A renormalized lower bound for the spin-½ Heisenberg chain with a three-spin term

Each site n ∈ ℤ has a spin Sₙ of length ½ (ħ = 1), and

H = Σₙ [Sₙ·Sₙ₊₁ + SˣₙSᶻₙ₊₁Sˣₙ₊₂ + SʸₙSᶻₙ₊₁Sʸₙ₊₂].

Bound the ground-state energy per site, e, by consistent marginals that a matrix-product tensor compresses.

Bounds are rounded outwards (lower ones down, upper ones up). Gaps come from the printed numbers.

Turning every second spin by π about z makes the summand −SˣₙSˣₙ₊₁ − SʸₙSʸₙ₊₁ + SᶻₙSᶻₙ₊₁ + SˣₙSᶻₙ₊₁Sˣₙ₊₂ + SʸₙSᶻₙ₊₁Sʸₙ₊₂, and all below is in that frame. Take the matrix-product state with A(↑) = [[−3, −2], [2, 0]] and A(↓) = [[4, −2], [2, 0]]. On the entries 11, 12, 22 of a symmetric M, its transfer map M → ΣAMAᵀ is [[25, −4, 8], [2, −8, 0], [8, 0, 0]], with leading eigenvalue 27.13. Contracting with the left and right fixed points [[0.772, −0.044], [−0.044, 0.228]] and [[0.772, 0.044], [0.044, 0.228]] (shown rounded) gives ⟨SˣₙSˣₙ₊₁⟩ = 0.16895, ⟨SʸₙSʸₙ₊₁⟩ = 0.12322, ⟨SᶻₙSᶻₙ₊₁⟩ = −0.11403, ⟨SˣₙSᶻₙ₊₁Sˣₙ₊₂⟩ = −0.03035 and ⟨SʸₙSᶻₙ₊₁Sʸₙ₊₂⟩ = 0.00000, so e ≤ −0.4365. Bond dimension χ = 48 gives e ≤ −0.4547. The best product state found has −0.2590, which puts the correlation energy at about 0.1957. Gaps to −0.4547, in brackets below, are fractions of that.

Minimizing the energy over density matrices of a window whose left and right marginals agree gives e ≥ −0.584 on 3 sites (66%), −0.502 on 4 (24%), −0.491 on 5 (19%), −0.475 on 6 (10%), −0.474 on 7 (9.9%) and −0.467 on 8 (6.3%), the last in 13 s.

Beyond six sites, keep only ω = (1⊗W⊗1)ρ(1⊗W⊗1)ᵀ, of side 4χ², where W sends the inner spins to the product of their matrices: ↑↑ → [[5, 6], [−6, −4]], ↑↓ → [[−16, 6], [8, −4]], ↓↑ → [[−16, −8], [−6, −4]], ↓↓ → [[12, −8], [8, −4]], and so on. If R and L multiply in one more spin's matrix on the right and on the left, the next length's ω′ ⪰ 0 has tr_right ω′ = (1⊗R)ω(1⊗R)ᵀ and tr_left ω′ = (L⊗1)ω(L⊗1)ᵀ. The state is also averaged over the rotation by π about z, which the six-site ρ must respect. The true state meets all these conditions whatever the tensor, so each entry below is a lower bound on e. A column ends when it stalls, closes the gap or reaches a preset length.

sites | side of ρ | the tensor above | a χ = 3 tensor with energy −0.4475 | a χ = 4 tensor with energy −0.4526
8 | 256 | −0.468 (6.8%), 0.1 s | −0.467 (6.3%), 0.3 s | −0.467 (6.3%), 3 s
12 | 4096 | −0.466 (5.8%), 0.2 s | −0.4608 (3.1%), 1 s | −0.4600 (2.7%), 15 s
16 | 65536 | −0.465 (5.3%), 0.2 s | −0.4594 (2.4%), 2 s | −0.4583 (1.8%), 27 s
24 | 2²⁴ | not run | −0.4585 (1.9%), 5 s | −0.4568 (1.1%), 49 s
32 | 2³² | not run | −0.4584 (1.9%), 7 s | not run

Compression leaves a gap of 0.0021 at best in this table, 5.9 times smaller than the 0.0123 of eight full sites. A random χ = 2 tensor gives −0.468 (6.8%) on 12 sites. Altogether −0.4568 ≤ e ≤ −0.4547. The lower bound comes from the table's entry for 24 sites and χ = 4, and the upper from the state with χ = 48, by separate certificates that are not printed.

uncertified mean, in the turned frame | optimum on 24 sites, χ = 4 | a trial state of large χ
SˣₙSˣₙ₊₁ | 0.1496 | 0.1489
SʸₙSʸₙ₊₁ | 0.1494 | 0.1489
SᶻₙSᶻₙ₊₁ | −0.1330 | −0.1330
SˣₙSᶻₙ₊₁Sˣₙ₊₂ | −0.0125 | −0.0120
SʸₙSᶻₙ₊₁Sʸₙ₊₂ | −0.0122 | −0.0120